Raising a lower bound with T1 and T2 operators, a few at a time: 6 electrons in 5 orbitals of 1,3,5-triazine

1,3,5-triazine (C₃H₃N₃, SMILES c1ncncn1, with its heavy atoms numbered from the left). Bond lengths in Å: C1–N2, C3–N4, N4–C5, C5–N6, C1–N6 1.32. We keep 6 electrons in 5 delocalized RHF/6-31G orbitals, named by their main parts, and freeze the other 36. Filled in the mean field: 1 = π(C1–N6–C5) + π(C3–N4–C5), 2 = sp(N4), 3 = π(C1–N6–C5) − π(C3–N4–C5). Empty: 4 = π*(N2–C1–N6) − π*(N4–C5–N6), 5 = π*(N2–C1–N6) + π*(N4–C5–N6).

Let a_p and b_p remove an up and a down electron from orbital p, and E_pq = a_p†a_q + b_p†b_q. Then H = Σ h_pq E_pq + ½ Σ (pq|rs) (E_pq E_rs − δ_qr E_ps) is defined by these rounded integrals, with h_pq = h_qp and (pq|rs) = (qp|rs) = (rs|pq). Any others are set to zero. That can drop small repulsion integrals, apart from their mean field, which we add to h. With that and the rounding, this H is only a model of the active space. Energies are in millihartree.
h11 = −2239, h22 = −2660, h33 = −2047, h44 = −1667, h55 = −1486, h13 = 248, h14 = 76, h15 = −40, h34 = −266, h35 = 21, h45 = 271
(11|11) = 399, (11|22) = 353, (11|33) = 339, (11|44) = 335, (11|55) = 373, (22|22) = 754, (22|33) = 341, (22|44) = 318, (22|55) = 241, (33|33) = 354, (33|44) = 316, (33|55) = 346, (44|44) = 373, (44|55) = 348, (55|55) = 449
(12|12) = 17, (13|13) = 101, (14|14) = 61, (15|15) = 68, (23|23) = 21, (24|24) = 17, (25|25) = 4, (34|34) = 60, (35|35) = 70, (45|45) = 99
(11|14) = 29, (11|15) = 3, (11|34) = 35, (11|35) = 35, (11|45) = −69, (22|13) = −133, (22|14) = −63, (22|15) = 11, (22|34) = 114, (22|35) = −42, (22|45) = −83, (33|14) = −25, (33|15) = 38, (33|34) = 15, (33|35) = 15, (33|45) = −3, (44|13) = −8, (44|14) = 3, (44|15) = −24, (44|34) = −3, (44|35) = −23, (55|13) = 80, (55|14) = 30, (55|15) = 31, (55|34) = −30, (55|35) = 59
(12|23) = −19, (12|24) = −16, (12|25) = 7, (13|14) = 29, (13|15) = 29, (13|34) = −56, (13|35) = 54, (13|45) = 36, (14|15) = −31, (14|34) = −9, (14|35) = 27, (14|45) = −39, (15|34) = 4, (15|35) = 40, (15|45) = 21, (23|24) = 18, (23|25) = −8, (24|25) = −8, (34|45) = −56, (35|45) = −22

E₀ is the lowest energy of this finite-basis H for 6 electrons with total spin 0. ⟨H⟩ is linear in the moments γ_pq = ⟨E_pq⟩ and Γ(pq|rs) = ⟨E_pq E_rs⟩ − δ_qr γ_ps, the spin-free one- and two-electron reduced density matrices (RDMs). As H is real, we can take the state to be real, with γ_pq = γ_qp and Γ(pq|rs) = Γ(rs|pq) = Γ(qp|sr). Minimizing ⟨H⟩ over all values of the moments that meet a chosen set of necessary conditions is a semidefinite program, and gives a lower bound (the variational 2-RDM method, or bootstrap).

Our operators are the excitations E_pq, the triplet excitations M_pq = √6 b_p†a_q, the singlet pairs S_pq = b_q a_p + b_p a_q, the triplet pairs T_pq = √6 a_q a_p, the hole pairs S† and T†, and c_p = √2 a_p and c†. The square roots only clear fractions. Averaging a state over all directions of its spin leaves γ and Γ unchanged, so we always do so, for trial states too. Then γ and Γ determine the averages of our operators' products, through ⟨a_p†a_q⟩ = γ_pq/2, ⟨a_p†b_r†b_s a_q⟩ = [2Γ(pq|rs) + Γ(ps|rq)]/6 and ⟨a_p†a_r†a_s a_q⟩ = [Γ(pq|rs) − Γ(ps|rq)]/6, and the same with a and b exchanged.

The N-representability conditions that we impose are:
- Sum rules, two for the number of electrons and one for the total spin: Σ γ_pp = 6, Σ_r Γ(pq|rr) = 5γ_pq and Σ_r Γ(pr|rq) = −γ_pq.
- The square O†O has ⟨O†O⟩ ≥ 0 for every real combination O of the operators in a chosen basis, so that their moment matrix ⟨A†B⟩ is positive semidefinite. It has a block for each type of operator, and the constant 1 counts as type E. Complete blocks give the P (S, T), Q (S†, T†) and G (E, M) conditions.

For a cubic operator O, the three-body terms cancel in the anticommutator {O†, O} = O†O + OO†, which we take as its square. So ⟨{O†, O}⟩ ≥ 0 is one more condition on the same moments (Erdahl). Cubic operators in the basis get blocks of their own, with entries ⟨{A†, B}⟩. The blocks Ec and Ma hold the products E_pq c_r (spin 1/2) and M_pq a_r (spin 3/2), and if complete they give the T2 condition. Sc and Ta hold S_pq c_r (spin 1/2) and T_pq a_r (spin 3/2), and give T1. Not all are independent, as S_pq c_r + S_qr c_p + S_rp c_q = 0.

This H is small enough to diagonalize, so we do that first. To make a trial state, we take the main kets of the exact lowest state, and optimize and round their amplitudes. This trial state, which we don't normalize, gives an upper bound. In its kets, pq creates the singlet pair a_p†b_q† + a_q†b_p†, and pp creates a_p†b_p†.
ψ = 1000|11 22 33⟩ − 68|11 22 44⟩ − 65|11 22 55⟩ − 62|22 33 55⟩ − 60|22 33 44⟩ + 46|13 22 55⟩ + 39|22 33 45⟩ − 27|14 22 35⟩ − 25|11 22 34⟩ − 23|13 22 44⟩ − 13|11 33 44⟩ + 13|22 44 55⟩ − 12|11 22 45⟩ − 9|15 22 33⟩ + 8|22 34 55⟩ − 7|11 22 35⟩ + 7|14 22 33⟩ + 6|13 22 45⟩ + 5|11 33 45⟩ + 3|15 22 44⟩
Its energy is U ≈ −8557.353, and its correlation energy, counted from its first ket, is 26. The orbitals hold 1.97, 2.00, 1.97, 0.03 and 0.03 electrons. By the gap we mean U minus the lower bound, and by a gain or loss a rise or fall of the lower bound. We also use E₀ to judge our progress and decide when to stop.

We start with every linear and quadratic operator in the basis. The bound is then −8559.252.

At each step we look for single operators or small groups that would rule out the current minimizer, and shortlist them, mainly by cheap estimates that use ψ. We try each candidate by solving again, and keep the one that raises the bound most per operator. Those that we show or work through are picked afterwards: the winner, and a sample that favours large gains and violations. Choices are made before rounding, and ties or very near ties are broken arbitrarily. Gains, losses and computed bounds follow from the rounded gaps, so a very small gain or loss shows as zero. Moments, matrix entries, weights and other diagnostics are each rounded from unrounded values, so they can disagree in the last digits, or show as zero when small. Numbers are computed in floating point unless they are called proved. Proved bounds are rounded outwards, and the windows between them come from the printed numbers, as do percentages. By the minimizer we mean the optimal moments, taken near their analytic centre if they aren't unique.

The dual solution is a certificate: it writes ⟨H⟩ as the bound plus nonnegative terms, such as weighted squares. A term's slack is its value in ψ, so the slacks add up to the gap and show where the bound, or ψ, falls short. In a tight certificate, an operator's square can therefore have a large weight only if the operator nearly annihilates ψ. A certificate's split into squares isn't unique, so squares that we quote in different places can come from different splits. If a square averages to −v at the minimizer, forcing it up to zero should raise the bound by about kv²/2, where k is its stiffness. A new operator often gains more than that, since it allows other squares too. One extra solve gives the stiffness of every square: 1/k = gᵀ(∇²Φ)⁻¹g, where g is the gradient of that average with respect to the independent moments, and Φ = −μ Σ log det is the interior-point solver's barrier, summed over the blocks and scalar inequalities, at the central path's point with μ = gap/200.

Step 1. The gap is 1.899. We try 24 candidates, and show 10.
Terms with most slack, taking at most one from each block: the square of S15† − 0.52 S14† − 0.48 S34† + 0.26 S13† + … with weight 75 has 0.33; the square of E55 − 0.88 E34 + 0.78 E35 − 2.54 + … with weight 57 has 0.30.
(a) The minimizer has γ44 = 0.031 (0.027 in ψ) and Γ(45|54) = −0.008 (0.002 in ψ; coefficient 99 in ⟨H⟩, counting every term with this moment). For A = S34c1 and B = S45c3,
⟨{A†, A}⟩ = 4 − 2γ11 − 2γ33 − 2γ44 + Γ(11|33) + Γ(11|44) + 2Γ(33|44) + 2Γ(34|43) = 0.003
⟨{A†, B}⟩ = γ15 + Γ(13|35) − Γ(14|45) − Γ(15|44) = −0.0127, ⟨{B†, B}⟩ = 4 − 2γ33 − 2γ44 − 2γ55 + Γ(33|44) + Γ(33|55) + 2Γ(44|55) + 2Γ(45|54) = 0.012
So O = A + 0.7B has ⟨{O†, O}⟩ = −0.0089, against 0.012 in ψ.
Adding S34c1 and S45c3 would give the enlarged matrix the lowest eigenvalue −0.0057, whose eigenvector's square has stiffness 11000, which suggests a gain of 0.18. They gain 0.124, though neither helps alone.
(b) The minimizer has Γ(44|44) = 0.025 (0.019 in ψ) and Γ(14|41) = −0.003 (−0.008 in ψ; coefficient 61 in ⟨H⟩). For A = M41a4, B = M44a5 and C = M14a5,
⟨{A†, A}⟩ = 3γ44 − Γ(11|44) − 2Γ(14|41) − 3Γ(44|44) = 0.002
⟨{A†, B}⟩ = 2Γ(14|45) + Γ(15|44) = 0.013, ⟨{B†, B}⟩ = 3γ44 − 3Γ(44|44) − Γ(44|55) − 2Γ(45|54) = 0.011
⟨{A†, C}⟩ = 3Γ(14|15) = 0.25, ⟨{B†, C}⟩ = 3γ14 − 3Γ(14|44) − 2Γ(14|55) − Γ(15|54) = 0.03, ⟨{C†, C}⟩ = 3γ11 − 2Γ(11|44) − 2Γ(11|55) − Γ(14|41) − Γ(15|51) + Γ(44|55) − Γ(45|54) = 5.85
So O = A − 0.5B − 0.04C has ⟨{O†, O}⟩ = −0.018, against 0.0023 in ψ.
Adding M14a5, M41a4 and M44a5 would give eigenvalue −0.014 and stiffness 8100, so we expect 0.79. They gain 0.485, though none of them helps alone.
(c) The minimizer has Γ(45|54) = −0.008 (0.002 in ψ; coefficient 99 in ⟨H⟩) and γ44 = 0.031 (0.027 in ψ). For A = S45c3, B = S34c1 and C = S44c3,
⟨{A†, A}⟩ = 4 − 2γ33 − 2γ44 − 2γ55 + Γ(33|44) + Γ(33|55) + 2Γ(44|55) + 2Γ(45|54) = 0.012
⟨{A†, B}⟩ = γ15 + Γ(13|35) − Γ(14|45) − Γ(15|44) = −0.013, ⟨{B†, B}⟩ = 4 − 2γ11 − 2γ33 − 2γ44 + Γ(11|33) + Γ(11|44) + 2Γ(33|44) + 2Γ(34|43) = 0.003
⟨{A†, C}⟩ = −4γ45 + 2Γ(33|45) + 4Γ(44|45) = −0.034, ⟨{B†, C}⟩ = 2γ14 + 2Γ(13|34) − 2Γ(14|44) = 0.004, ⟨{C†, C}⟩ = 8 − 4γ33 − 8γ44 + 4Γ(33|44) + 4Γ(44|44) = 0.07
So O = A + 0.8B + 0.4C has ⟨{O†, O}⟩ = −0.020, against 0.0067 in ψ.
Adding S34c1, S44c3 and S45c3 would give eigenvalue −0.011 and stiffness 12000, so we expect 0.73. They gain 0.461, though none of them helps alone.
Gains from other candidates: M13a4, M14a5 and M41a4 → 0.391; M31a3, M31a5 and M33a5 → 0.428; M31a5, M33a5 and M51a5 → 0.471; M33a5, M51a3 and M51a5 → 0.319; M41a4 and M44a5 → 0.163; S11c5, S34c1 and S35c4 → 0.312; S13c4, S33c4 and S34c5 → 0.437.
We keep M14a5, M41a4 and M44a5. To see why M41a4 and M14a5 go together, note that (M41a4)†|22 33 45⟩ = (M14a5)†|11 22 33⟩. These kets have amplitudes 39 and 1000 in ψ, so they cancel in the adjoint of M41a4 − 0.039 M14a5. Its square averages to 0.0053 in ψ, against 0.014 for M41a4 alone. The new certificate has M14a5 in the square of M41a4 − 0.55 M44a5 − 0.04 M14a5, with weight 39, and its cross terms with M14a5 supply −9.4 of the coefficient −62 of Γ(14|15) in ⟨H⟩.

Step 2. The gap is 1.414. We try 27 candidates, and show 11.
(a) The minimizer has Γ(44|44) = 0.0220 (0.0187 in ψ) and Γ(11|34) = −0.13 (−0.09 in ψ; coefficient 70 in ⟨H⟩). For A = M41a4, B = M14a5 and C = M41a3,
⟨{A†, A}⟩ = 3γ44 − Γ(11|44) − 2Γ(14|41) − 3Γ(44|44) = 0.0165
⟨{A†, B}⟩ = 3Γ(14|15) = 0.252, ⟨{B†, B}⟩ = 3γ11 − 2Γ(11|44) − 2Γ(11|55) − Γ(14|41) − Γ(15|51) + Γ(44|55) − Γ(45|54) = 5.84
⟨{A†, C}⟩ = Γ(11|34) − Γ(13|41) − 3Γ(34|44) = −0.209, ⟨{B†, C}⟩ = 0, ⟨{C†, C}⟩ = 3γ44 + Γ(11|33) − 2Γ(11|44) − Γ(13|31) − Γ(14|41) − 2Γ(33|44) − Γ(34|43) = 5.83
So O = A − 0.04B + 0.04C has ⟨{O†, O}⟩ = −0.0017, against 0.0030 in ψ.
Adding M41a3 would give eigenvalue −0.0030 and stiffness 14000, so we expect 0.063. It gains 0.097.
(b) The minimizer has Γ(11|45) = 0.0117 (0.0082 in ψ; coefficient −138 in ⟨H⟩) and Γ(45|54) = −0.004 (0.002 in ψ; coefficient 99 in ⟨H⟩). For A = M51a5, B = M41a5, C = M41a4 and D = M44a5,
⟨{A†, A}⟩ = 3γ55 − Γ(11|55) − 2Γ(15|51) − 3Γ(55|55) = 0.023
⟨{A†, B}⟩ = 3γ45 − 2Γ(11|45) − Γ(14|51) − 3Γ(45|55) = −0.0355, ⟨{B†, B}⟩ = 3γ44 − 2Γ(11|44) + Γ(11|55) − Γ(14|41) − Γ(15|51) − 2Γ(44|55) − Γ(45|54) = 0.052
⟨{A†, C}⟩ = −Γ(44|55) − 2Γ(45|54) = −0.0112, ⟨{B†, C}⟩ = Γ(11|45) − Γ(14|51) − 3Γ(44|45) = 0.026, ⟨{C†, C}⟩ = 3γ44 − Γ(11|44) − 2Γ(14|41) − 3Γ(44|44) = 0.017
⟨{A†, D}⟩ = −2Γ(14|45) − Γ(15|44) = −0.012, ⟨{B†, D}⟩ = −3Γ(14|44) + Γ(14|55) − Γ(15|54) = 0.007, ⟨{C†, D}⟩ = 2Γ(14|45) + Γ(15|44) = 0.012, ⟨{D†, D}⟩ = 3γ44 − 3Γ(44|44) − Γ(44|55) − 2Γ(45|54) = 0.019
So O = A + 0.9B − 0.8C + 0.6D has ⟨{O†, O}⟩ = −0.019, against 0.011 in ψ.
Adding M41a5 and M51a5 would give eigenvalue −0.0079 and stiffness 6500, so we expect 0.20. They gain 0.251, and separately they gain 0.044 and 0.052.
Gains from other candidates: M11a4, M13a5 and M31a5 → 0.278; M13a4 → 0.026; M21a2 → 0.015; M33a5 → 0.013; M34a5 → 0.015; M41a5, M51a4 and M53a5 → 0.277; M51a4 → 0.029; M51a5 → 0.052; S11c5 and S13c5 → 0.053.
We keep M41a5 and M51a5. Since M41a5 takes an electron from the nearly empty orbital 5, and its adjoint takes an electron from the nearly empty orbital 4, both nearly annihilate ψ, and its square averages to only 0.061 there. The new certificate has M41a5 in the square of M41a4 − 0.6 M44a5 − 0.57 M51a5 − 0.38 M41a5 + …, with weight 34, and its cross terms with M41a5 supply −55 of the coefficient −138 of Γ(11|45) in ⟨H⟩.

Step 3. The gap is 1.163. We try 28 candidates, and show 11.
Slack in each block or other part of the certificate, leaving out any that rounds to zero: E 0.22, M 0.14, S 0.16, S† 0.40, T† 0.19, Ma 0.05.
Terms with most slack: the square of S15† − 0.48 S14† − 0.4 S34† + 0.37 S13† + … with weight 72 has 0.27; the square of T14† − 0.96 T34† − 0.88 T15† + 0.15 T13† + … with weight 26 has 0.19.
(a) The minimizer has Γ(44|55) = 0.018 (0.008 in ψ). For A = M43a5, B = M41a5, C = M51a5 and D = M14a5,
⟨{A†, A}⟩ = 3γ44 − 2Γ(33|44) + Γ(33|55) − Γ(34|43) − Γ(35|53) − 2Γ(44|55) − Γ(45|54) = 0.0542
⟨{A†, B}⟩ = −2Γ(13|44) + Γ(13|55) − Γ(14|43) − Γ(15|53) = −0.0482, ⟨{B†, B}⟩ = 3γ44 − 2Γ(11|44) + Γ(11|55) − Γ(14|41) − Γ(15|51) − 2Γ(44|55) − Γ(45|54) = 0.053
⟨{A†, C}⟩ = −2Γ(13|45) − Γ(15|43) = 0.0333, ⟨{B†, C}⟩ = 3γ45 − 2Γ(11|45) − Γ(14|51) − 3Γ(45|55) = −0.0312, ⟨{C†, C}⟩ = 3γ55 − Γ(11|55) − 2Γ(15|51) − 3Γ(55|55) = 0.023
⟨{A†, D}⟩ = −3Γ(14|34) = −0.133, ⟨{B†, D}⟩ = −3Γ(14|14) = 0.394, ⟨{C†, D}⟩ = −3Γ(14|15) = −0.238, ⟨{D†, D}⟩ = 3γ11 − 2Γ(11|44) − 2Γ(11|55) − Γ(14|41) − Γ(15|51) + Γ(44|55) − Γ(45|54) = 5.84
So O = A + 0.9B − 0.8C − 0.07D has ⟨{O†, O}⟩ = −0.012, against 0.0061 in ψ.
Adding M43a5 would give eigenvalue −0.0074 and stiffness 5400, so we expect 0.15. It gains 0.137.
(b) The minimizer has Γ(11|55) = 0.025 (0.029 in ψ) and Γ(15|43) = 0.002 (−0.002 in ψ; coefficient 8 in ⟨H⟩). For A = S15c3, B = S33c4 and C = S11c4,
⟨{A†, A}⟩ = 4 − 2γ11 − 2γ33 − 2γ55 + Γ(11|33) + 2Γ(11|55) + 2Γ(15|51) + Γ(33|55) = 0.004
⟨{A†, B}⟩ = −2Γ(13|54) − 2Γ(14|53) = −0.019, ⟨{B†, B}⟩ = 8 − 8γ33 − 4γ44 + 4Γ(33|33) + 4Γ(33|44) = 0.067
⟨{A†, C}⟩ = 2Γ(15|43) = 0.004, ⟨{B†, C}⟩ = 4Γ(13|13) = 0.055, ⟨{C†, C}⟩ = 8 − 8γ11 − 4γ44 + 4Γ(11|11) + 4Γ(11|44) = 0.077
So O = A + 0.5B − 0.4C has ⟨{O†, O}⟩ = −0.011, against 0.0024 in ψ.
Adding S11c4, S15c3 and S33c4 would give eigenvalue −0.0081 and stiffness 6900, so we expect 0.23. They gain 0.205, though none of them helps alone.
Gains from other candidates: M11a3 → 0.093; M13a5 → 0.016; M22a4 → 0.010; M31a3 → 0.009; M31a4 → 0.006; M34a5 → 0.020; M51a4 → 0.025; M53a5 → 0.004; S44c1, S44c3 and S55c1 → 0.056.
We keep M43a5. Since M43a5 takes an electron from the nearly empty orbital 5, and its adjoint takes an electron from the nearly empty orbital 4, both nearly annihilate ψ, and its square averages to only 0.065 there. The new certificate has M43a5 in the square of M43a5 + 0.78 M41a5 − 0.75 M51a5 + 0.41 M41a4 + …, with weight 15, and its cross terms with M43a5 supply 58 of the coefficient 72 of Γ(13|45) in ⟨H⟩.

Step 4. The gap is 1.026. We try 29 candidates, and show 11.
(a) The minimizer has Γ(44|55) = 0.014 (0.008 in ψ) and γ34 = −0.055 (−0.046 in ψ; coefficient −532 in ⟨H⟩). For A = M54a5, B = M31a5, C = M41a5 and D = M43a5,
⟨{A†, A}⟩ = 3γ55 − Γ(44|55) − 2Γ(45|54) − 3Γ(55|55) = 0.0077
⟨{A†, B}⟩ = −Γ(13|54) − 2Γ(14|53) = −0.0213, ⟨{B†, B}⟩ = 3γ33 − 2Γ(11|33) + Γ(11|55) − Γ(13|31) − Γ(15|51) − 2Γ(33|55) − Γ(35|53) = 0.050
⟨{A†, C}⟩ = −3Γ(14|54) = −0.0026, ⟨{B†, C}⟩ = 3γ34 − 2Γ(11|34) − Γ(13|41) − 2Γ(34|55) − Γ(35|54) = 0, ⟨{C†, C}⟩ = 3γ44 − 2Γ(11|44) + Γ(11|55) − Γ(14|41) − Γ(15|51) − 2Γ(44|55) − Γ(45|54) = 0.056
⟨{A†, D}⟩ = −3Γ(34|54) = −0.0041, ⟨{B†, D}⟩ = −3Γ(13|43) = −0.005, ⟨{C†, D}⟩ = −2Γ(13|44) + Γ(13|55) − Γ(14|43) − Γ(15|53) = −0.050, ⟨{D†, D}⟩ = 3γ44 − 2Γ(33|44) + Γ(33|55) − Γ(34|43) − Γ(35|53) − 2Γ(44|55) − Γ(45|54) = 0.062
So O = A + 0.4B + 0.3C + 0.3D has ⟨{O†, O}⟩ = −0.0049, against 0.0021 in ψ.
Adding M31a5 and M54a5 would give eigenvalue −0.0049 and stiffness 14000, so we expect 0.17. They gain 0.237, and separately they gain 0.011 and 0.014.
(b) The minimizer has Γ(44|55) = 0.014 (0.008 in ψ) and Γ(55|55) = 0.0258 (0.0244 in ψ). For A = M54a5, B = M31a5 and C = M53a4,
⟨{A†, A}⟩ = 3γ55 − Γ(44|55) − 2Γ(45|54) − 3Γ(55|55) = 0.0077
⟨{A†, B}⟩ = −Γ(13|54) − 2Γ(14|53) = −0.0213, ⟨{B†, B}⟩ = 3γ33 − 2Γ(11|33) + Γ(11|55) − Γ(13|31) − Γ(15|51) − 2Γ(33|55) − Γ(35|53) = 0.050
⟨{A†, C}⟩ = Γ(34|45) − Γ(35|44) + 3Γ(35|55) = 0.006, ⟨{B†, C}⟩ = 0, ⟨{C†, C}⟩ = 3γ55 + Γ(33|44) − 2Γ(33|55) − Γ(34|43) − Γ(35|53) − 2Γ(44|55) − Γ(45|54) = 0.06
So O = A + 0.4B − 0.1C has ⟨{O†, O}⟩ = −0.0019, against 0.0020 in ψ.
Adding M31a5, M53a4 and M54a5 would give eigenvalue −0.0063 and stiffness 11000, so we expect 0.22. They gain 0.286, and separately they gain 0.011, 0.092 and 0.014.
Gains from other candidates: M11a3 → 0.105; M13a5 → 0.024; M31a4 → 0.038; M33a4 → 0.038; M34a5 → 0.103; M51a4 → 0.083; M53a4 → 0.092; M54a5 → 0.014; S15c4 and S44c3 → 0.031.
We keep M31a5 and M54a5. The new certificate has M31a5 in the square of M54a5 + 0.77 M43a5 − 0.52 M51a5 + 0.42 M31a5 + …, with weight 36, and its cross terms with M31a5 supply 31 of the coefficient 70 of Γ(11|35) in ⟨H⟩.

Step 5. The gap is 0.789. We try 26 candidates.
Slack by part: E 0.08, M 0.13, S 0.08, S† 0.27, T† 0.11, Ma 0.12.
Terms with most slack: the square of S15† − 0.68 S14† + 0.37 S33† + 0.29 S13† + … with weight 71 has 0.21; the square of T15† + 0.98 T34† − 0.92 T14† + 0.42 T35† + … with weight 16 has 0.10.
As a check, we then solve for each operator not yet in block Ma, with these gains: M11a2 → 0.000; M11a3 → 0.049; M11a4 → 0.077; M11a5 → 0.060; M12a3 → 0.000; M12a4 → 0.000; M12a5 → 0.000; M13a4 → 0.044; M13a5 → 0.079; M21a2 → 0.004; M21a3 → 0.000; M21a4 → 0.000; M21a5 → 0.000; M22a3 → 0.003; M22a4 → 0.004; M22a5 → 0.004; M23a4 → 0.000; M23a5 → 0.000; M24a5 → 0.000; M31a2 → 0.000; M31a3 → 0.004; M31a4 → 0.018; M32a3 → 0.000; M32a4 → 0.000; M32a5 → 0.000; M33a4 → 0.069; M33a5 → 0.091; M34a5 → 0.030; M41a2 → 0.000; M41a3 → 0.077; M42a3 → 0.000; M42a4 → 0.000; M42a5 → 0.000; M43a4 → 0.037; M51a2 → 0.000; M51a3 → 0.015; M51a4 → 0.056; M52a3 → 0.000; M52a4 → 0.000; M52a5 → 0.000; M53a4 → 0.049; M53a5 → 0.039.
The best of these is also the best of our candidates. We keep M33a5.

Step 6. The gap is 0.698. We try 26 candidates, and show 10.
(a) The minimizer has Γ(11|13) = −0.0030 (−0.0035 in ψ; coefficient 0 in ⟨H⟩). For A = M31a4, B = M11a4, C = M31a5 and D = M41a3,
⟨{A†, A}⟩ = 3γ33 − 2Γ(11|33) + Γ(11|44) − Γ(13|31) − Γ(14|41) − 2Γ(33|44) − Γ(34|43) = 0.0576
⟨{A†, B}⟩ = 3γ13 − 3Γ(11|13) − 2Γ(13|44) − Γ(14|43) = −0.0231, ⟨{B†, B}⟩ = 3γ11 − 3Γ(11|11) − Γ(11|44) − 2Γ(14|41) = 0.0138
⟨{A†, C}⟩ = Γ(11|45) − Γ(14|51) − 2Γ(33|45) − Γ(34|53) = 0.0390, ⟨{B†, C}⟩ = −2Γ(13|54) − Γ(14|53) = −0.0078, ⟨{C†, C}⟩ = 3γ33 − 2Γ(11|33) + Γ(11|55) − Γ(13|31) − Γ(15|51) − 2Γ(33|55) − Γ(35|53) = 0.0506
⟨{A†, D}⟩ = −3Γ(34|34) = 0.419, ⟨{B†, D}⟩ = −3Γ(14|34) = −0.127, ⟨{C†, D}⟩ = −3Γ(34|35) = 0.072, ⟨{D†, D}⟩ = 3γ44 + Γ(11|33) − 2Γ(11|44) − Γ(13|31) − Γ(14|41) − 2Γ(33|44) − Γ(34|43) = 5.83
So O = A + 0.8B − 0.6C − 0.05D has ⟨{O†, O}⟩ = −0.0045, against 0.0041 in ψ.
Adding M11a4, M31a4 and M41a3 would give eigenvalue −0.0056 and stiffness 8400, so we expect 0.13. They gain 0.374, and separately they gain 0.048, 0.050 and 0.070.
(b) The minimizer has Γ(44|55) = 0.013 (0.008 in ψ). For A = M41a5, B = M43a5 and C = M51a4,
⟨{A†, A}⟩ = 3γ44 − 2Γ(11|44) + Γ(11|55) − Γ(14|41) − Γ(15|51) − 2Γ(44|55) − Γ(45|54) = 0.0560
⟨{A†, B}⟩ = −2Γ(13|44) + Γ(13|55) − Γ(14|43) − Γ(15|53) = −0.0485, ⟨{B†, B}⟩ = 3γ44 − 2Γ(33|44) + Γ(33|55) − Γ(34|43) − Γ(35|53) − 2Γ(44|55) − Γ(45|54) = 0.0621
⟨{A†, C}⟩ = −3Γ(45|45) = −0.0373, ⟨{B†, C}⟩ = 0, ⟨{C†, C}⟩ = 3γ55 + Γ(11|44) − 2Γ(11|55) − Γ(14|41) − Γ(15|51) − 2Γ(44|55) − Γ(45|54) = 0.068
So O = A + 0.8B + 0.5C has ⟨{O†, O}⟩ = −0.0022, against 0.0029 in ψ.
Adding M51a4 would give eigenvalue −0.0030 and stiffness 8800, so we expect 0.040. It gains 0.055.
Gains from other candidates: M11a3 → 0.061; M11a4 → 0.048; M13a5 → 0.074; M13a5 and M31a4 → 0.140; M31a4 and M41a3 → 0.205; M43a4 → 0.024; M51a3 → 0.063; M53a4 → 0.069.
We keep M11a4, M31a4 and M41a3.

Step 7. The gap is 0.324. We try 22 candidates, and show 8.
(a) The minimizer has Γ(13|13) = 0.0144 (0.0139 in ψ; coefficient 101 in ⟨H⟩) and Γ(11|44) = 0.0283 (0.0275 in ψ). For A = M13a4, B = M11a4, C = M31a4 and D = M31a5,
⟨{A†, A}⟩ = 3γ11 − 2Γ(11|33) − 2Γ(11|44) − Γ(13|31) − Γ(14|41) + Γ(33|44) − Γ(34|43) = 0.0531
⟨{A†, B}⟩ = −3Γ(11|13) + Γ(13|44) − Γ(14|43) = 0.0266, ⟨{B†, B}⟩ = 3γ11 − 3Γ(11|11) − Γ(11|44) − 2Γ(14|41) = 0.0157
⟨{A†, C}⟩ = −3Γ(13|13) = −0.0431, ⟨{B†, C}⟩ = 3γ13 − 3Γ(11|13) − 2Γ(13|44) − Γ(14|43) = −0.0223, ⟨{C†, C}⟩ = 3γ33 − 2Γ(11|33) + Γ(11|44) − Γ(13|31) − Γ(14|41) − 2Γ(33|44) − Γ(34|43) = 0.0597
⟨{A†, D}⟩ = 0, ⟨{B†, D}⟩ = −2Γ(13|54) − Γ(14|53) = −0.0074, ⟨{C†, D}⟩ = Γ(11|45) − Γ(14|51) − 2Γ(33|45) − Γ(34|53) = 0.0370, ⟨{D†, D}⟩ = 3γ33 − 2Γ(11|33) + Γ(11|55) − Γ(13|31) − Γ(15|51) − 2Γ(33|55) − Γ(35|53) = 0.0549
So O = A − 0.8B + 0.8C − 0.6D has ⟨{O†, O}⟩ = −0.0045, against 0.00049 in ψ.
Adding M13a4 would give eigenvalue −0.0024 and stiffness 15000, so we expect 0.043. It gains 0.059.
(b) The minimizer has Γ(44|55) = 0.0112 (0.0078 in ψ). For A = M43a5, B = M41a5 and C = M53a4,
⟨{A†, A}⟩ = 3γ44 − 2Γ(33|44) + Γ(33|55) − Γ(34|43) − Γ(35|53) − 2Γ(44|55) − Γ(45|54) = 0.0630
⟨{A†, B}⟩ = −2Γ(13|44) + Γ(13|55) − Γ(14|43) − Γ(15|53) = −0.0496, ⟨{B†, B}⟩ = 3γ44 − 2Γ(11|44) + Γ(11|55) − Γ(14|41) − Γ(15|51) − 2Γ(44|55) − Γ(45|54) = 0.0576
⟨{A†, C}⟩ = −3Γ(45|45) = −0.0376, ⟨{B†, C}⟩ = 0, ⟨{C†, C}⟩ = 3γ55 + Γ(33|44) − 2Γ(33|55) − Γ(34|43) − Γ(35|53) − 2Γ(44|55) − Γ(45|54) = 0.059
So O = A + 0.8B + 0.6C has ⟨{O†, O}⟩ = −0.0034, against 0.0023 in ψ.
Adding M53a4 would give eigenvalue −0.0025 and stiffness 13000, so we expect 0.041. It gains 0.082.
Gains from other candidates: M13a5 → 0.059; M22a4 → 0.018; M43a4 → 0.009; M43a4 and M53a4 → 0.126; M51a3 → 0.038; M51a4 → 0.071.
We keep M53a4.

Step 8. The gap is 0.242. We try 19 candidates, and show 11.
Slack by part: E 0.043, M 0.033, S 0.021, S† 0.088, T† 0.003, Ma 0.054.
The minimizer has Γ(44|55) = 0.0092 (0.0078 in ψ) and Γ(44|45) = −0.00509 (−0.00482 in ψ; coefficient 0 in ⟨H⟩). For A = M53a4, B = M43a4, C = M43a5 and D = M41a5,
⟨{A†, A}⟩ = 3γ55 + Γ(33|44) − 2Γ(33|55) − Γ(34|43) − Γ(35|53) − 2Γ(44|55) − Γ(45|54) = 0.0612
⟨{A†, B}⟩ = 3γ45 − 2Γ(33|45) − Γ(34|53) − 3Γ(44|45) = 0.0327, ⟨{B†, B}⟩ = 3γ44 − Γ(33|44) − 2Γ(34|43) − 3Γ(44|44) = 0.0228
⟨{A†, C}⟩ = −3Γ(45|45) = −0.0364, ⟨{B†, C}⟩ = Γ(33|45) − Γ(34|53) − 3Γ(44|45) = −0.0047, ⟨{C†, C}⟩ = 3γ44 − 2Γ(33|44) + Γ(33|55) − Γ(34|43) − Γ(35|53) − 2Γ(44|55) − Γ(45|54) = 0.0649
⟨{A†, D}⟩ = 0, ⟨{B†, D}⟩ = Γ(13|54) − Γ(14|53) = −0.0123, ⟨{C†, D}⟩ = −2Γ(13|44) + Γ(13|55) − Γ(14|43) − Γ(15|53) = −0.0504, ⟨{D†, D}⟩ = 3γ44 − 2Γ(11|44) + Γ(11|55) − Γ(14|41) − Γ(15|51) − 2Γ(44|55) − Γ(45|54) = 0.0609
So O = A − 0.9B + 0.9C + 0.6D has ⟨{O†, O}⟩ = −0.0038, against 0.0018 in ψ.
Adding M43a4 would give eigenvalue −0.0019 and stiffness 17000, so we expect 0.031. It gains 0.044.
Gains from other candidates: M11a3 → 0.043; M11a5 → 0.003; M13a4 → 0.026; M13a5 → 0.032; M22a3 → 0.001; M22a5 → 0.003; M34a5 → 0.036; M51a3 → 0.019; M51a4 → 0.016; M53a5 → 0.016.
We keep M43a4.

Step 9. The gap is 0.198. We try 16 candidates, and show 6.
Terms with most slack: the square of S22† + 0.42 S13† + 0.39 S33† − 0.12 S14† + … with weight 97 has 0.032; the square of E15 − 0.73 E34 + 0.62 E35 − 1.56 + … with weight 55 has 0.032; the square of M51a5 − 0.51 M41a4 − 0.48 M54a5 + 0.36 M53a4 + … with weight 37 has 0.027.
add | lowest eigenvector of the enlarged matrix | eigenvalue −v | eigenvector's square in ψ | k | kv²/2 | gain
M11a3 | 0.7 M11a3 − 0.4 M43a5 − 0.3 M54a5 − 0.3 M53a4 + … | −0.00053 | 0.00014 | 62000 | 0.009 | 0.017
M13a4 | 0.6 M13a4 + 0.5 M31a4 − 0.5 M11a4 − 0.3 M31a5 + … | −0.00080 | 0.000043 | 27000 | 0.009 | 0.013
M21a2 | 0.7 M51a5 + 0.5 M21a2 + 0.3 M53a4 − 0.2 M11a4 + … | −0.00027 | 0.00022 | 140000 | 0.005 | 0.012
M33a4 | 0.4 M11a4 + 0.4 M33a4 + 0.4 M41a4 + 0.4 M31a5 + … | −0.00029 | 0.00012 | 96000 | 0.004 | 0.010
M34a5 | 0.6 M43a4 − 0.4 M44a5 − 0.4 M53a4 − 0.04 M34a5 + … | −0.0015 | 0.00005 | 36000 | 0.041 | 0.065
M53a5 | 0.5 M53a5 − 0.4 M43a5 − 0.4 M54a5 + 0.4 M43a4 + … | −0.00030 | 0.00013 | 120000 | 0.005 | 0.009
We keep M34a5. Note that (M53a4)†|11 22 55⟩ = (M34a5)†|11 22 33⟩. These kets have amplitudes −65 and 1000 in ψ, so they cancel in the adjoint of M53a4 + 0.065 M34a5. Its square averages to 0.037 in ψ, against 0.062 for M53a4 alone.

Step 10. The gap is 0.133. We try 19 candidates, and show 6.
Slack by part: E 0.026, M 0.026, S 0.015, S† 0.037, T† 0.001, Ma 0.028.
add | eigenvector | −v | in ψ | k | kv²/2 | gain
M11a3, M13a5 | 0.6 M11a3 − 0.6 M31a5 − 0.4 M13a5 − 0.3 M11a4 + … | −0.00079 | 0.000068 | 21000 | 0.007 | 0.020
M13a4 | 0.6 M13a4 + 0.5 M31a4 − 0.4 M11a4 − 0.3 M31a5 + … | −0.00058 | 0.000037 | 41000 | 0.007 | 0.015
M13a5 | 0.6 M31a5 + 0.5 M13a5 + 0.4 M11a4 + 0.3 M33a5 + … | −0.00047 | 0.000016 | 65000 | 0.007 | 0.009
M13a5, M33a4, M53a5 | 0.5 M31a5 − 0.5 M53a5 + 0.5 M13a5 + 0.2 M11a4 + … | −0.00090 | 0.000026 | 25000 | 0.010 | 0.028
M51a4 | 0.6 M51a5 + 0.4 M54a5 + 0.3 M41a5 + 0.3 M51a4 + … | −0.00022 | 0.000018 | 88000 | 0.002 | 0.005
M53a5 | 0.7 M53a5 − 0.4 M43a5 − 0.4 M31a5 − 0.3 M54a5 + … | −0.00050 | 0.000034 | 100000 | 0.013 | 0.021
We keep M53a5. The new certificate has M53a5 in the square of M43a5 + 0.99 M54a5 − 0.98 M53a5 + 0.78 M41a5 + …, with weight 20, and its cross terms with M53a5 supply 31 of the coefficient 54 of Γ(14|53) in ⟨H⟩.

With 16 operators added, the bound is −8557.465 and the gap is 0.112. We stop here, because little is left to gain in this way.

To judge what completing one block would gain, we can add up kv²/2 over the negative eigenvectors that it would have at the last minimizer:
block | lowest eigenvalue | Σ kv²/2 | gain
Ec | −0.0010 | 0.11 | 0.085
Ma | −0.00085 | 0.019 | 0.035
Sc | −0.00087 | 0.017 | 0.030
Ta | 0 | 0 | 0.000
Completing every cubic block would leave a gap of 0.027.

Call an orbital full if it holds over 1.5 electrons in ψ, empty if under 0.5, and otherwise half-full. This is what the bound loses when a whole class of operators is taken out of the basis, leaving aside the constant and any linear operators:
block | takes electrons from | puts them into | operators | loss
Ma | empty, full | full | 4 | 0.292
Ma | empty, empty | full | 2 | 0.293
Ma | full, full | empty | 1 | 0.016
Ma | empty, full | empty | 7 | 0.807
Ma | empty, empty | empty | 2 | 0.122

A cheaper search takes the candidate with the highest score per operator at each step, without trying the others. Let −v be the lowest eigenvalue that the candidate's block would have at the minimizer, and s the average in ψ of that eigenvector's square. To offset the factors √6, we divide the violations in blocks Ma and Ta by 1.5 before comparing them. From the same start, each score picks up to 13 operators, and stops sooner if it finds no candidate that fits. These are its picks, and the gap after each:
By the violation v: S13c4, S33c4, S34c1 and S35c4 → 1.428; S11c5 and S33c5 → 1.192; S55c4 → 1.077; S11c4 → 0.985; S15c3 → 0.849; S13c5 → 0.709; S44c5 → 0.565; S15c4 → 0.450; S44c3 → 0.411.
By the relative violation v/(v + s): M22a3 → 1.899; M22a4 → 1.899; S14c3 and S15c3 → 1.791; M21a2 → 1.791; S45c3 → 1.602; S44c3 → 1.445; M22a5 → 1.445; S34c1 → 1.328; S11c3 → 1.139; S14c5 → 1.042; S15c4 → 0.977; S34c5 → 0.956.
By their product v²/(v + s): S13c4, S33c4, S34c1 and S35c4 → 1.428; S11c5 and S33c5 → 1.192; S15c4 → 1.119; S13c5, S44c5 and S55c4 → 0.634; S33c1 → 0.506; S44c3 and S45c3 → 0.356.
By the estimate kv²/2, capped at gap × v/(v + s): M13a4, M31a3, M31a5 and M33a5 → 1.230; M31a4 → 1.141; M11a5, M13a5 and M51a3 → 0.767; M11a4 → 0.665; M41a3 → 0.486; M41a4, M53a5 and M54a5 → 0.342.
The search above left 0.242 after 13 operators.

The sum-of-squares certificate for the conditions that we chose, rounded to rational numbers and verified in exact arithmetic, proves E₀ ≥ −8557.466. These are some of its main squares:
weight | operator | slack
58 | S55 + 0.49 S44 + 0.37 S35 + 0.28 S15 + … | 0.011
29 | M34 + 0.76 M15 + 0.6 M35 − 0.58 M14 + … | 0.017
51 | M43a5 + 0.63 M41a5 + 0.45 M54a5 + 0.43 M41a4 + … | 0.011
37 | M43a4 − 0.81 M53a4 + 0.6 M51a5 + 0.32 M41a5 + … | 0.005
34 | M44a5 − 0.76 M11a4 − 0.59 M54a5 + 0.42 M53a5 + … | 0.001
25 | M33a5 + 0.83 M31a5 − 0.53 M31a4 − 0.16 M11a4 + … | 0.002

With the trial state, we have proved −8557.466 ≤ E₀ ≤ −8557.353, a window of 0.113, or 0.43% of ψ's correlation energy. Our earlier diagonalization gave E₀ ≈ −8557.380, so the lower bound is off by 0.086 and the upper by 0.027.